15 particles with the Coulomb repulsion 1/r in a periodic 3D cell

15 identical classical particles lie in a periodic cell of volume 15, which is a 2 : 2 : 1 box. They and their images interact by v(r) = 1/r, in a uniform neutralizing background. Enclose e₀, the least value of the energy per particle e.

Bounds, including those on the frustration, are rounded outwards (lower ones down, upper ones up). Gaps come from the printed bounds.

The edges are 3.107, 3.107, 1.554, and the wave exp(2πik·x) with indices (n₁ n₂ n₃) has k² = q/9.655, where q = n₁² + n₂² + 4n₃². Take Ewald's split v = s + w with s = erfc(√π r)/r, and let a hat denote the Fourier transform. Then e = b + ½ Σ s(r) + ½ Σ m ŵ(k). The first sum is over a particle's partners and images, averaged over particles, and the second over k ≠ 0, with m = |Σ exp(2πik·x)|²/225. The constant is b = [−ŝ(0) − w(0)]/2 = −1.5. Both sums are nonnegative, and a particle's own images give 6.34×10⁻⁵, so e₀ ≥ −1.5000.

A Bravais lattice fits if its reciprocal basis has integer indices with determinant ±15. The best found are:
basis | q | first three r (partners) | ½ Σ s | ½ Σ m ŵ | e, at most
(1 2 −1) (3 −1 0) (2 2 1) | 9, 10, 12 | 0.977 (2), 1.056 (4), 1.158 (2) | 0.03454 | 0.03943 | −1.4260
(2 0 −1) (0 3 1) (3 0 1) | 8, 13, 13 | 0.972 (2), 1.036 (2), 1.076 (2) | 0.0353 | 0.0424 | −1.4223
(2 1 −1) (1 2 1) (3 −2 0) | 9, 9, 13 | 0.932 (2), 1.041 (2), 1.116 (2) | 0.03859 | 0.04373 | −1.4176
(1 −2 −1) (2 −1 1) (2 2 −1) | 9, 9, 12 | 0.932 (2), 1.056 (4), 1.264 (4) | 0.03913 | 0.04429 | −1.4165
The best of 304 numerical descents is lower by 0.0057. A particle's nearest partners average 0.53 at 0.99, 1.07 at 1.04, 2.13 at 1.06, 1.07 at 1.08–1.09, 0.53 at 1.11 and 3.2 at 1.12–1.14, and its verified energy gives e₀ ≤ −1.4317.

Following Delsarte and Yudin, move a function g(x) = Σ g_k cos(2πk·x)/15 from the first sum to the second. Both stay nonnegative if g lies below s summed over images and g_k ≥ −ŵ(k), and the bound rises by [g₀ − g(0)]/2. Linear programs find g, and Taylor bounds on boxes prove the inequality. Gaps are relative to the 0.0683 between b and the upper bound. Unused waves have g_k = 0, so their ½ Σ m ŵ is dropped, which is listed for the best trial on the same scale. The relaxed (dual) optimum can give an unused wave an impossible m ≤ −0.002, and the first with k² < 5.5 is named.
q up to | waves | lower bound | gap | dropped | violated | seconds
2 | 8 | −1.4957 | 94% | 55% | m(0 0 1) = −0.87 | 0.2
6 | 38 | −1.4758 | 65% | 43% | m(2 0 1) = −0.014 | 0.2
10 | 78 | −1.4673 | 52% | 32% | m(3 2 1) = −0.070 | 0.3
22 | 232 | −1.4420 | 15% | under 0.1% | m(4 2 1) = −0.15 | 0.4
34 | 424 | −1.4410 | 14% | under 0.1% | m(1 0 3) = −0.011 | 1.4
46 | 686 | −1.4410 | 14% | under 0.1% | m(6 3 1) = −0.0066 | 2.2
So −1.4410 ≤ e₀ ≤ −1.4317.

Some waves of the best certificate, with m averaged over those related by symmetry (uncertified; 0 means zero within the solvers' tolerance):
indices | number | q | k | ŵ | ŵ + g_k | m, relaxed | m, trial
(1 0 0) | 4 | 1 | 0.322 | 2.22 | 2.17 | 0 | 2×10⁻⁵
(1 1 0) | 4 | 2 | 0.455 | 0.802 | 0.753 | 0 | 0.00039
(0 0 1) | 2 | 4 | 0.644 | 0.209 | 0.156 | 0 | 0.0044
(2 0 0) | 4 | 4 | 0.644 | 0.209 | 0.167 | 0 | 0.0013
(1 0 1) | 8 | 5 | 0.720 | 0.121 | 0.0739 | 0 | 0.0027
(2 1 0) | 8 | 5 | 0.720 | 0.121 | 0.0830 | 0 | 0.0049
(1 1 1) | 8 | 6 | 0.788 | 0.0727 | 0.0342 | 0 | 0.010
(2 0 1) | 8 | 8 | 0.910 | 0.0284 | 0.0037 | 0 | 0.0059
(2 2 0) | 4 | 8 | 0.910 | 0.0284 | 0.00736 | 0 | 0.0026
(2 1 1) | 16 | 9 | 0.965 | 0.0183 | 0 | 0.046 | 0.020
(3 0 0) | 4 | 9 | 0.965 | 0.0183 | 0 | 0.050 | 0.057
(3 1 0) | 8 | 10 | 1.018 | 0.0119 | 0 | 0.019 | 0.036
(2 2 1) | 8 | 12 | 1.115 | 0.00516 | 0 | 0.90 | 0.87
(3 0 1) | 8 | 13 | 1.160 | 0.00344 | 0 | 0.039 | 0.019
(3 2 0) | 8 | 13 | 1.160 | 0.00344 | 0 | 0.015 | 0.0037
(3 1 1) | 16 | 14 | 1.204 | 0.00231 | 0.00041 | 0 | 0.026
(0 0 2) | 2 | 16 | 1.287 | 0.00105 | 0 | 0.95 | 1
(4 0 0) | 4 | 16 | 1.287 | 0.00105 | 0 | 0.87 | 0.77
Over all waves, and from unrounded values, the trial's ½ Σ (ŵ + g_k) m is 73% of the gap, with 18% from (2 1 0), and its pairs' s − g is the rest.

The infinite bcc crystal has e = −1.4442. This cell provably frustrates it, by between 0.0032 and 0.013 per particle.